The first electron miniband of an InAs/InP superlattice with ten layers in 39.5 nm

At zero in-plane momentum, an electron's envelope u(z) has H = −(d/dz) p (d/dz) + V, with p = (38.1/m) meV nm² for a relative mass m. These model layers repeat without end:

layer | material | d (nm) | V (meV) | m
1 | InP | 2 | 600 | 0.08
2 | InAs | 5 | 0 | 0.023
3 | InP | 1 | 600 | 0.08
4 | InAs | 7 | 0 | 0.023
5 | InP | 1.5 | 600 | 0.08
6 | InAs0.5P0.5 | 6 | 300 | 0.05
7 | InP | 1.5 | 600 | 0.08
8 | InAs | 8 | 0 | 0.023
9 | InP | 1.5 | 600 | 0.08
10 | InAs | 6 | 0 | 0.023

Enclose miniband 1 for all Bloch vectors, in meV.

All bounds are rounded outwards (lower ones down, upper ones up). Widths, gaps and percentages come from the printed bounds.

A free (Neumann) cut lets u jump, so it can only lower the levels. A hard (Dirichlet) one forces u = 0, and can only raise them. Neither leaves any dependence on the Bloch vector. Cutting all ten interfaces leaves boxes with levels V + p(jπ/d)², from j = 0 if free and j = 1 if hard. Here p ≈ 476.25, 1656.5, 476.25, 1656.5, 476.25, 762.0, 476.25, 1656.5, 476.25, 1656.5 and pπ²/d² ≈ 1175, 654.0, 4700, 333.7, 2089, 208.9, 2089, 255.5, 2089, 454.1. Rounded outwards, the free levels start 0, 0 and the hard ones 256, 334.

Cutting through the middles of layers 1, 3, 5, 7 and 9 leaves five wells.

between layers | lowest free levels ≥ | lowest hard levels ≤
1 and 3 | 102.689 | 218.735
3 and 5 | 67.484 | 149.263
5 and 7 | 346.676 | 414.277
7 and 9 | 65.141, 337.493 | 113.628, 500.179
9 and 1 | 95.137 | 157.046

Sorted, these put miniband 1 in [65.141, 113.628] and miniband 2 above 67.484, which doesn't separate them.

Each level is certified by a count. A layer's solution with end values u and w gives ⟨H − E⟩ = a(u² + w²) − 2buw, where q = √(|E − V|/p), a = pq cot qd and b = pq/sin qd (hyperbolic if E < V). Adding these forms gives an exact Schur complement, a cyclic matrix in which neighbouring interfaces couple by −b (the last by +b if u is antiperiodic). So the levels below E number Σ ⌊qd/π⌋, over layers with E > V, plus that matrix's negative pivots (Wittrick–Williams).

By Floquet theory the bottom of miniband 1 is the first periodic level. At E = 81.516, with p and q unrounded in the later columns:

layer | E − V | q | qd | a | b
1 | −518.484 | 1.0434 | 2.087 | 512.4597 | 125.2476
2 | 81.516 | 0.2218 | 1.109 | 182.8128 | 410.4309
3 | −518.484 | 1.0434 | 1.043 | 637.7074 | 399.6782
4 | 81.516 | 0.2218 | 1.553 | 6.6067 | 367.5278
5 | −518.484 | 1.0434 | 1.565 | 542.3439 | 217.2761
6 | −218.484 | 0.5355 | 3.213 | 409.3493 | 32.8943
7 | −518.484 | 1.0434 | 1.565 | 542.3439 | 217.2761
8 | 81.516 | 0.2218 | 1.775 | −75.9652 | 375.2382
9 | −518.484 | 1.0434 | 1.565 | 542.3439 | 217.2761
10 | 81.516 | 0.2218 | 1.331 | 89.8510 | 378.2938

From the interface before layer 1, the diagonal is 602.3107, 695.2725, 820.5202, 644.3141, 548.9506, 951.6932, 951.6932, 466.3787, 466.3787, 632.1949 and the corner entry −378.2938. These rounded entries have pivots 602, 669, 569, 363, 177, 685, 950, 417, 128, 0.019, of the same signs as the exact ones, so the count is 0 + 0 = 0 and the bottom is above 81.516.

The top of miniband 1 is the first antiperiodic level. At E = 81.571:

layer | E − V | q | qd | a | b
1 | −518.429 | 1.0433 | 2.087 | 512.4360 | 125.2553
2 | 81.571 | 0.2219 | 1.110 | 182.7030 | 410.4930
3 | −518.429 | 1.0433 | 1.043 | 637.6913 | 399.6854
4 | 81.571 | 0.2219 | 1.553 | 6.4164 | 367.6483
5 | −518.429 | 1.0433 | 1.565 | 542.3230 | 217.2843
6 | −218.429 | 0.5354 | 3.212 | 409.2988 | 32.9035
7 | −518.429 | 1.0433 | 1.565 | 542.3230 | 217.2843
8 | 81.571 | 0.2219 | 1.775 | −76.2203 | 375.4113
9 | −518.429 | 1.0433 | 1.565 | 542.3230 | 217.2843
10 | 81.571 | 0.2219 | 1.331 | 89.7065 | 378.3799

From the interface before layer 1, the diagonal is 602.1425, 695.1390, 820.3943, 644.1077, 548.7394, 951.6218, 951.6218, 466.1027, 466.1027, 632.0295 and the corner entry 378.3799. These rounded entries have pivots 602, 669, 569, 363, 177, 684, 950, 416, 128, −0.015, of the same signs as the exact ones, so the count is 0 + 1 = 1 and the top is below 81.571.

Bisecting on the same count gives the levels for each choice of cut:

cut at | bottom ≥ | top ≤ | excess over the last row's width | time
every interface | 0 | 256 | 4.7×10⁵% | –
every barrier | 65.141 | 113.628 | 8.9×10⁴% | 0.3 s
middle of layer 1 only | 80.75 | 82.73 | 3533% | 0.1 s on average
middle of layer 2 only | 80.24 | 81.93 | 3001% | –
middle of layer 3 only | 78.64 | 81.82 | 5735% | –
middle of layer 4 only | 79.64 | 81.76 | 3790% | –
middle of layer 5 only | 78.19 | 81.67 | 6285% | –
middle of layer 6 only | 81.464 | 81.624 | 194% | –
middle of layer 7 only | 71.9 | 87.7 | 2.9×10⁴% | –
middle of layer 8 only | 78.0 | 88.5 | 1.9×10⁴% | –
middle of layer 9 only | 75.0 | 88.8 | 2.5×10⁴% | –
middle of layer 10 only | 78.24 | 86.56 | 1.5×10⁴% | –
no cut | 81.5163 | 81.5708 | – | 0.1 s

The free cut in layer 7 loses about 9.6 at the bottom. Adding γu² just after it and subtracting γu² just before it changes nothing in the uncut crystal, but makes the bound 78.4092 at γ = 240, 76.4814 at γ = 480 and −1266.6089 at γ = 950 meV nm. These γ are chosen from the uncut crystal's edge state, as about half, once and twice its p(du/dz)/u ≈ 475 there.

With no cut, the bottom is also at most 81.5164 and the top at least 81.5707, so the width lies in [0.0543, 0.0545]. Miniband 2 starts in [88.9063, 88.9064], so the gap above lies in [7.3355, 7.3357].